Ground-state bootstrap of coupled anharmonic modes

On the whole of ℝ², with ħ = 1, H = ½(p_x² + p_y²) + V and
  V = 2x² + 0.1x⁴ − 2y² + 0.5y⁴ − 0.5x²y + 0.25y³.
Bound the ground energy E₀ on both sides.

Bounds, including derived ones, are rounded outwards (lower ones down, upper ones up). Widths and growth factors come from the printed numbers, and keep two significant digits.

The ground state is invariant under x → −x. The partial derivatives of V are
  V_x = 0.4x³ − xy + 4x
  V_y = 2y³ − 0.5x² + 0.75y² − 4y
Stationarity, ⟨[H, O]⟩ = 0, gives
  O = xp_x: ⟨p_x²⟩ = 0.4⟨x⁴⟩ − ⟨x²y⟩ + 4⟨x²⟩
  O = yp_y: ⟨p_y²⟩ = 2⟨y⁴⟩ − 0.5⟨x²y⟩ + 0.75⟨y³⟩ − 4⟨y²⟩
  O = p_y: 2⟨y³⟩ − 0.5⟨x²⟩ + 0.75⟨y²⟩ − 4⟨y⟩ = 0
So E₀ = ⟨ε⟩, with ε = 0.3x⁴ + 1.5y⁴ − 1.25x²y + 0.625y³ + 4x² − 4y².

Every state has ⟨O†O⟩ ≥ 0, and the ground state also has ⟨O†[H, O]⟩ ≥ 0, as O cannot lower its energy. For O = ∂_x + W, with a polynomial W, these are ⟨P⟩ ≥ 0 and ⟨N⟩ ≥ 0, where
  P = xV_x + W² − W_x, N = ½V_xx − 2WV_x + 0.5|∇W|², and likewise in the other variables.

From below:
  O = ∂_x + 2x − 0.2xy: P₁ = 0.4x⁴ + 0.04x²y² − 1.8x²y + 8x² + 0.2y − 2
  O = ∂_y + 0.9 + 0.1y − 0.3x² − 0.4y²: P₂ = 0.09x⁴ + 0.24x²y² + 2.16y⁴ − 0.56x²y + 0.67y³ − 0.54x² − 4.71y² + 0.98y + 0.71
  ε − 0.5P₁ − 0.5P₂ = 0.055x⁴ − 0.14x²y² + 0.42y⁴ − 0.07x²y + 0.29y³ + 0.27x² − 1.645y² − 0.59y + 0.645
This equals −1.1 + vᵀGv, where the positive pivots of G's Gaussian elimination show that it is a sum of squares:
  v = (y², x², y, 1), G = [0.42, −0.07, 0.145, −0.85; −0.07, 0.055, −0.035, 0.135; 0.145, −0.035, 0.055, −0.295; −0.85, 0.135, −0.295, 1.745], pivots ≈ 0.42, 0.043, 0.0022, 0.019
Hence E₀ ≥ −1.1.

From above:
  O = ∂_x + 1.9x: N₃ = −1.52x⁴ + 3.8x²y − 14.6x² − 0.5y + 3.805
  O = ∂_y + 1.4y: N₄ = −5.6y⁴ + 1.4x²y − 2.1y³ + 14.2y² + 0.75y − 1.02
  −ε − 0.28N₃ − 0.28N₄ − 0.01V_y = 0.1256x⁴ + 0.068y⁴ − 0.206x²y − 0.057y³ + 0.093x² + 0.0165y² − 0.03y − 0.7798
This equals −0.87 + vᵀGv:
  v = (y², x², y, 1), G = [0.068, 0, −0.0285, −0.05; 0, 0.1256, −0.103, 0.0465; −0.0285, −0.103, 0.1165, −0.015; −0.05, 0.0465, −0.015, 0.0902], pivots ≈ 0.068, 0.13, 0.020, 0.036
Hence E₀ ≤ 0.87.

Give weight 1 to x and y and weight 2 to each momentum. Both conditions, for all O up to a total weight, and stationarity, for products of two such O, form a semidefinite program in the moments. Its least and greatest ⟨H⟩ bound E₀, and its duals are checked exactly. The width between the bounds is relative to the zero-point energy, E₀ − min V ≈ 2.56.

constraints | free moments | lower | upper | width | seconds
⟨V⟩ with position moments only | 8 | −2.8682 | none | — | 0.02
weight 2, without ⟨O†[H, O]⟩ ≥ 0 | 7 | −1.07 | none | — | 0.02
weight 2 (8 operators) | 10 | −1.07 | 0.75 | 0.71 | 0.04
weight 3 (16 operators) | 20 | −0.378 | 0.60 | 0.38 | 0.09
weight 4 (30 operators) | 30 | −0.3083 | 0.51 | 0.32 | 0.2
weight 5 (50 operators) | 48 | −0.307040 | −0.3049 | 8.4×10⁻⁴ | 0.7
weight 6 (80 operators) | 65 | −0.30701020 | −0.3070088 | 5.5×10⁻⁷ | 3
weight 7 (120 operators) | 93 | −0.30701001 | −0.30700999 | 7.8×10⁻⁹ | 12

Trial states give E₀ ≤ −0.30607 (Hartree product) and E₀ ≤ −0.30700999 (44 oscillator states a variable). The bootstrap's upper bound passes the first at weight 6.

With constraints left out at weight 5, each bound's distance from the opposite end of the best interval, [−0.30701001, −0.30700999], grows by the factor in brackets:

restriction | lower | upper
momenta appear in no product | −0.335 (×930) | 0.68 (×470)
no O above weight 2 mixes variables | −0.30714 (×4.3) | −0.240 (×32)
⟨O†O⟩ only without momenta | −0.3081 (×36) | −0.06 (×120)
no O of weight 5 acts on x | −0.307057 (×1.6) | −0.3010 (×2.8)
no O of weight 5 acts on y | −0.3083 (×43) | 0.51 (×390)

The same constraints bound other means. The further columns are uncertified.

mean of | certified at weight 5 | a loose optimum at weight 2, without ⟨O†[H, O]⟩ ≥ 0 | Hartree product state
y | [−1.3589, −1.3529] | −0.17 | −1.36
x² | [0.21154, 0.21170] | 0.2488 | 0.21
y² | [2.1005, 2.1059] | 2.11 | 2.10
x²y² | [0.4367, 0.4378] | 0.51 | 0.44
x⁴ | [0.13347, 0.13369] | 0.08773 | 0.13
p_x² | [1.18260, 1.18328] | 1.02 | 1.18

The loose optimum has ⟨x⁴⟩/⟨x²⟩² = 1.42, while the true ratio is in [2.978, 2.988]. O = x + 0.26xy − 0.01x³ + 0.07xy² has zero mean, ⟨O[H, O]⟩ ≤ 0.3147 and ⟨O²⟩ ≥ 0.1328, so E₁ − E₀ ≤ 2.370 (diagonalization gives 0.919). The harmonic approximation min V + ½Σω, with min V ≈ −2.868 and ω ≈ 2.37, 3.03, gives −0.168, which is provably too high.